Weighted clusters for a compass–Heisenberg-type model on the kagome lattice with bonds across the hexagons, K = (−1, −1, −1), J = −0.1

Spins 1/2 with Pauli matrices σ = (X, Y, Z) sit on the infinite kagome lattice with bonds across the hexagons. Its 2D cell has three sites (A1 to A3), and A2(0,1) is A2 shifted by (0,1) cells. Each cell's nine bonds form three symmetry classes:
class 1, K₁ = −1: x-bonds A1–A2, A1–A3, A2–A3 (making triangles)
class 2, K₂ = −1: y-bonds A1–A2(0,1), A1–A3(−1,1), A2–A3(−1,0) (making triangles)
class 3, K₃ = −1: x-bonds A1–A1(1,0), A2–A2(1,−1), A3–A3(0,1) (diameters of the hexagons, making chains)
H = Σ K σᵞᵢσᵞⱼ + J Σ σᵢ·σⱼ counts each bond once, with J = −0.1. Here γ is the bond's own axis. Bound the ground-state energy per site, e.

Bounds are rounded outwards (lower ones down, upper ones up). Gaps and percentages come from the printed numbers.

Let k₁, k₂, k₃ be the means of ⟨σᵞσᵞ⟩ over each class and c₁, c₂, c₃ those of ⟨σ·σ⟩ over each class. Then e = −k₁ − k₂ − k₃ − 0.1 c₁ − 0.1 c₂ − 0.1 c₃. One bond is diagonal in Bell states, with levels 1.3, 0.9, −1.1, −1.1. Term by term, e ≥ −3 × 1.1 = −3.3000.

Any state bounds e from above. These repeat a unit along the given cell vectors, perhaps with commuting or disjoint gates on top, so that interval arithmetic can evaluate them on the infinite lattice.
optimized unit | repeated by | e ≤
three unentangled spins | (1,0) (0,1) | −2.3 + 10⁻⁶
three spins with 9 commuting gates exp(−iθSᶻSᶻ), one a bond, in local axes | (1,0) (0,1) | −2.3639
one 15-site cluster | (2,−3) (1,1) | −2.3640
one 15-site cluster joined by three 4-site gates | (2,−3) (1,1) | −2.3640

For Anderson's cluster bound, spread one cell's total couplings, −3 for k₁, −3 for k₂, −3 for k₃, −0.3 for c₁, −0.3 for c₂ and −0.3 for c₃, over the matching terms in a cluster, to make an operator W. Averaged over its symmetry copies, ⟨W⟩ = 3e in the ground state, so e ≥ λ/3 for its lowest eigenvalue λ. The weights can be tuned, and other terms added with weights that cancel over equivalent places, since neither changes that average. These are five of 38 clusters tried with tuned weights, each the best trade-off of bound and simplicity in its size range, except II, picked as a weaker contrast:
I, a square with two of its eleven neighbours: A1, A3, A2(1,0), A2(0,1), A1(1,−1), A3(−1,1)
II, a square with two of its eleven neighbours: A1, A2, A3(−1,0), A1(−1,0), A2(−1,1), A3(−1,1)
III, a square with four of its eleven neighbours: A1, A2, A3(−1,0), A1(−1,0), A2(−1,1), A3(−1,1), A2(0,1), A3(−2,1)
IV, a square with seven of its eleven neighbours: A1, A2, A3(−1,0), A1(−1,0), A1(0,−1), A2(−1,1), A3(−1,1), A2(0,1), A3(−2,1), A2(1,−1), A3(−1,−1)
V, a square with seven of its eleven neighbours and two further sites: A1, A2, A3(−1,0), A1(−1,0), A1(0,−1), A2(−1,1), A3(−1,1), A3, A2(−1,0), A2(0,1), A3(−2,1), A2(1,0), A3(−2,0)

The table has certified lower bounds on e, with the number of free weights in brackets. The gap is from a row's best bound to the best trial state's energy, relative to that energy's magnitude, 2.3640.
cluster | sites | bonds by class | equal weights | tuned weights | added pair terms | added four-site terms | gap | seconds
I | 6 | 1+6+1 | −2.4246 | −2.4079 (4) | −2.4073 (8) | none free | 1.8% | 0.3
II | 6 | 3+3+3 | −2.4395 | none free | none free | none free | 3.2% | <0.1
III | 8 | 3+7+3 | −2.3906 | −2.3714 (10) | −2.3652 (32) | not run | 0.051% | 0.7
IV | 11 | 3+9+5 | −2.3843 | −2.3650 (14) | −2.3647 (58) | not run | 0.030% | 4
V | 13 | 7+11+5 | −2.3770 | −2.3649 (20) | −2.3647 (91) | not run | 0.030% | 66
On IV, tuned weights close 95% of the gap from −2.3843 and added pair terms 1.5%.

Number the sites of III from 1 to 8. Each row's terms share its weight evenly.
for | terms | equal weight | mean in a ground state of that W | tuned weight
k₁ | 1–2, 3–4 | −2 | 0.958 | −0.518
k₁ | 5–6 | −1 | 0.932 | −2.482
k₂ | 1–6, 4–5 | −6/7 | 0.156 | −1.513
k₂ | 1–7, 4–8 | −6/7 | 0.245 | −0.643
k₂ | 2–3 | −3/7 | 0.115 | −0.201
k₂ | 5–8, 6–7 | −6/7 | 0.245 | −0.643
k₃ | 1–4 | −1 | 0.932 | −2.482
k₃ | 2–5, 3–6 | −2 | 0.958 | −0.518
c₁ | 1–2, 3–4 | −0.2 | 0.965 | −0.191
c₁ | 5–6 | −0.1 | 0.959 | −0.109
c₂ | 1–6, 4–5 | −3/35 | 1.000 | −0.118
c₂ | 1–7, 4–8 | −3/35 | 0.980 | −0.28
c₂ | 2–3 | −3/70 | 1.000 | 0.378
c₂ | 5–8, 6–7 | −3/35 | 0.980 | −0.28
c₃ | 1–4 | −0.1 | 0.959 | −0.109
c₃ | 2–5, 3–6 | −0.2 | 0.965 | −0.191
Equal weights let k₂ be 0.115 on 2–3 but 0.245 on the equivalent 5–8. Tuning gives these two terms the weights −0.20 and −0.32, and both means become 0.162 in a mixture of the tuned W's lowest states. With these rounded weights, interval Cholesky factorization proves W ≥ −7.1142, so e ≥ −2.3714.

The best lower bound is the table's entry for IV with added pair terms, whose certificate isn't printed. So −2.3647 ≤ e ≤ −2.3640. Diagonalizing 15 sites with periods (2,−3) (1,1) gives an uncertified −2.3643.

Retuning cluster IV, without added terms, at other values of J gives these bounds, beside some of its uncertified means:
J | e ≥ | c₁ | c₂ | c₃
−0.7 | −4.1452 | 0.99 | 1.00 | 0.99
−0.5 | −3.5495 | 0.99 | 1.00 | 0.99
−0.3 | −2.9556 | 0.98 | 1.00 | 0.98
0.1 | −1.7829 | 0.93 | 1.00 | 0.93
0.3 | −1.2586 | 0.55 | 0.86 | 0.54
0.7 | −1.6706 | −1.29 | −0.54 | −1.10
Used as a trial state at another J, the original ground state has energy e + (c₁ + c₂ + c₃)(J + 0.1), which can't be below that row's bound. Since e ≤ −2.3640, J = 0.1 gives c₁ + c₂ + c₃ ≥ (−1.7829 + 2.3640)/0.2 ≥ 2.905 and J = −0.3 gives c₁ + c₂ + c₃ ≤ (−2.9556 + 2.3640)/(−0.2) ≤ 2.958.